Slowest relaxation of a stirred mixture of 4 species

N particles react by
2A ⇌ B + D, k = 2 forward, 1 back
A + B ⇌ C + D, k = 1 forward, 2 back
A + C ⇌ B + C, k = 4 forward, 2 back
B + C ⇌ 2C, k = 2 forward, 4 back
2C ⇌ C + D, k = 1 forward, 1 back
2C ⇌ 2D, k = 1 forward, 1 back
C + D ⇌ 2D, k = 1 forward, 1 back
at rates k·nn′/N, or k·n(n − 1)/N for like reactants. Bound the master equation's least nonzero decay rate Δ, over all compositions, as N → ∞.

All bounds are rounded outwards (lower ones down, upper ones up). The percentage width comes from the printed bounds.

Write dp/dt = −Hp/N. Detailed balance holds at A:B:C:D = 1:2:1:1, so H is similar to a sum of positive terms hᵢⱼ, one for each pair of particles. Two particles: H = [[4,−1], [−4,1]] on AA,BD; H = [[1,0,0,0,−2,0], [0,4,−2,0,0,0], [0,−4,4,−8,0,0], [0,0,−2,12,−1,−2], [−1,0,0,−2,4,−2], [0,0,0,−2,−1,4]] on AB,AC,BC,CC,CD,DD; and H = 0 on any other pair. So a pair term has norm at most 14.219.

Upper bounds. The fractions obey a′ = −4a² − ab − 4ac + 2bc + 2bd + 2cd, b′ = 2a² − ab + 4ac − 4bc − bd + 4c² + 2cd, c′ = ab + 2bc − 7c² − 2cd + 3d², d′ = 2a² + ab − bd + 3c² − 2cd − 3d². Near an equilibrium, linear observables are eigenfunctions up to an error of order 1/√N, so each nonzero eigenvalue x of the linearized dynamics is at least Δ. Among the species present, its matrix is minus the Jacobian. For absent species it is instead minus the rate matrix of one such particle in that background, which counts as lost when a reaction leaves two of them. For example, by composition A:B:C:D,
0:1:0:0 has [[1,0,0,0], [0,0,0,0], [0,0,4,0], [0,0,0,1]], x(x − 1)²(x − 4) = 0, so Δ ≤ 1.
1:2:1:1 has [[14,−3,−2,−6], [−6,6,−6,0], [−2,−3,12,−4], [−6,0,−4,10]]/5, x(25x³ − 210x² + 552x − 444) = 0, so Δ ≤ 1.548.

Lower bounds. H² sums products of pair terms that coincide (≥ 0), share one particle (T) or are disjoint (R ≥ 0). If T + tR ≥ κH for n particles and some fixed t, averaging over the n-subsets of N particles gives T + tR(n − 3)/(N − 3) ≥ κH(N − 2)/(n − 2). For large N the left side is at most H², so Δ ≥ κ/(n − 2).

Lower bounds on Δ as n grows. Knabe's version uses only the n-particle gap ε and the pair term's norm, and the other columns are κ/(n − 2):
n | largest matrix | gap ε of H ≥ | Knabe (ε − 14.219)/(n − 2) | t = 0 | t = 1 | t = 100 | seconds
3 | 19 | 0.4314 | none | fails (≈ −3.8) | fails (≈ −3.8) | fails (≈ −3.8) | 0.02
4 | 34 | 1.149 | none | fails (≈ −1.8) | fails (≈ −1.5) | fails (≈ −0.011) | 0.02
5 | 55 | 1.916 | none | fails (≈ −1.1) | fails (≈ −0.69) | 0.676 | 0.03
7 | 119 | 3.548 | none | fails (≈ −0.54) | fails (≈ −0.10) | 0.918 | 0.06
10 | 285 | 6.199 | none | fails (≈ −0.18) | 0.243 | 0.984 | 0.4

So 0.984 ≤ Δ ≤ 1, a width of 1.6% of the upper bound. A worst state (uncertified) at n = 10, t = 100 has mean composition 5:90:<1:5%, against 0:100:0:0% for the best equilibrium above.